A ring of 24 squares around 1/4 of a flux quantum

· A B C · · ·
D E F G · · ·
H I J K L · ·
M ○ ○ N O P Q
R ○ ○ ○ S · ·
T U V W X · ·

A flux f = 1/4 threads the hole ○, and the lettered unit squares are field-free, with Neumann walls. Bound the lowest eigenvalue λ₁ of the continuum magnetic Laplacian.

Bounds, including those on the difference between two levels, are rounded outwards (lower ones down, upper ones up). Gaps and that difference come from the printed bounds.

For an upper bound, let ψ have constant modulus, and let its phase change only across the strips from the hole to the outside: M, R, S, U, V and W of length 1; AEI and BFJ of length 3; CGKN and NOPQ of length 4. They cross at right angles in N, and add like resistors, to Σ1/length = 43/6, so λ₁ ≤ (π/2)²/(24×43/6) ≤ 0.0144.

From below, split ψ into its means on the squares and a remainder, which costs at least π². That gives 1/λ₁ ≤ 1/a + 1/π², where a is the lowest level of the squares' graph Laplacian, with the phase π/2 on TU. Less 0.00836, that matrix has these Gaussian pivots:

square | neighbours | diagonal | pivot
A | B E | 1.99164 | 1.992
B | A C F | 2.99164 | 2.490
C | B G | 1.99164 | 1.590
D | E H | 1.99164 | 1.992
E | A D F I | 3.99164 | 2.861
F | B E G J | 3.99164 | 2.940
G | C F K | 2.99164 | 1.775
H | D I M | 2.99164 | 2.377
I | E H J | 2.99164 | 1.914
J | F I K | 2.99164 | 1.702
K | G J L N | 3.99164 | 2.316
L | K O | 1.99164 | 1.560
M | H R | 1.99164 | 1.265
N | K O | 1.99164 | 1.405
O | L N P S | 3.99164 | 2.149
P | O Q | 1.99164 | 1.526
Q | P | 0.99164 | 0.336
R | M T | 1.99164 | 1.132
S | O X | 1.99164 | 1.069
T | R U | 1.99164 | 1.076
U | T V | 1.99164 | 1.062
V | U W | 1.99164 | 1.050
W | V X | 1.99164 | 1.039
X | S W | 1.99164 | 0.00020

All 24 are positive, so a > 0.00836 and λ₁ ≥ 0.00835. On Crouzeix–Raviart triangles of diameter h:

h | edges | Liu's bound | linear Ritz | gap/Ritz | time
1 | 162 | 0.0090 | 0.0108 | 17% | 10 ms
1/2 | 612 | 0.00946 | 0.01014 | 6.7% | 30 ms
1/4 | 2376 | 0.00964 | 0.00992 | 2.8% | 50 ms
1/8 | 9360 | 0.00972 | 0.00984 | 1.2% | 0.3 s

Given Liu's bound on a higher level, Lehmann–Goerisch with quartic elements encloses two.

f | graph bound | given | λ₁ | λ₂ | strips' bound
1/16 | 0.000545 | λ₃ ≥ 0.2 | 0.0006387 to 0.0006388 | 0.1573 to 0.1574 | π²/11008 ≤ 0.000897
1/8 | 0.00215 | λ₃ ≥ 0.215 | 0.002535 to 0.002536 | 0.1425 to 0.1426 | π²/2752 ≤ 0.00359
1/4 | 0.00835 | λ₃ ≥ 0.246 | 0.009777 to 0.009778 | 0.1123 to 0.1124 | π²/688 ≤ 0.0144
3/8 | 0.0169 | λ₃ ≥ 0.269 | 0.01992 to 0.01993 | 0.08754 to 0.08755 | 9π²/2752 ≤ 0.0323
7/16 | 0.0207 | λ₃ ≥ 0.276 | 0.02430 to 0.02431 | 0.07944 to 0.07945 | 49π²/11008 ≤ 0.0440
1/2 | 0.0223 | λ₃ ≥ 0.278 | 0.02612 to 0.02613 | 0.07637 to 0.07639 | π²/172 ≤ 0.0574

At f = 1/2 they avoid crossing by 0.0502 to 0.0503, and the lower quartic state has these probabilities, in percent and uncertified:

  · 6.1 6.2 6.3   ·   ·   ·
5.3 5.7 6.0 6.1   ·   ·   ·
4.5 5.2 5.7 5.7 5.5   ·   ·
2.8   ○   ○ 5.2 4.8 5.1 5.4
1.3   ○   ○   ○ 3.3   ·   ·
0.5 0.1 0.2 1.0 2.0   ·   ·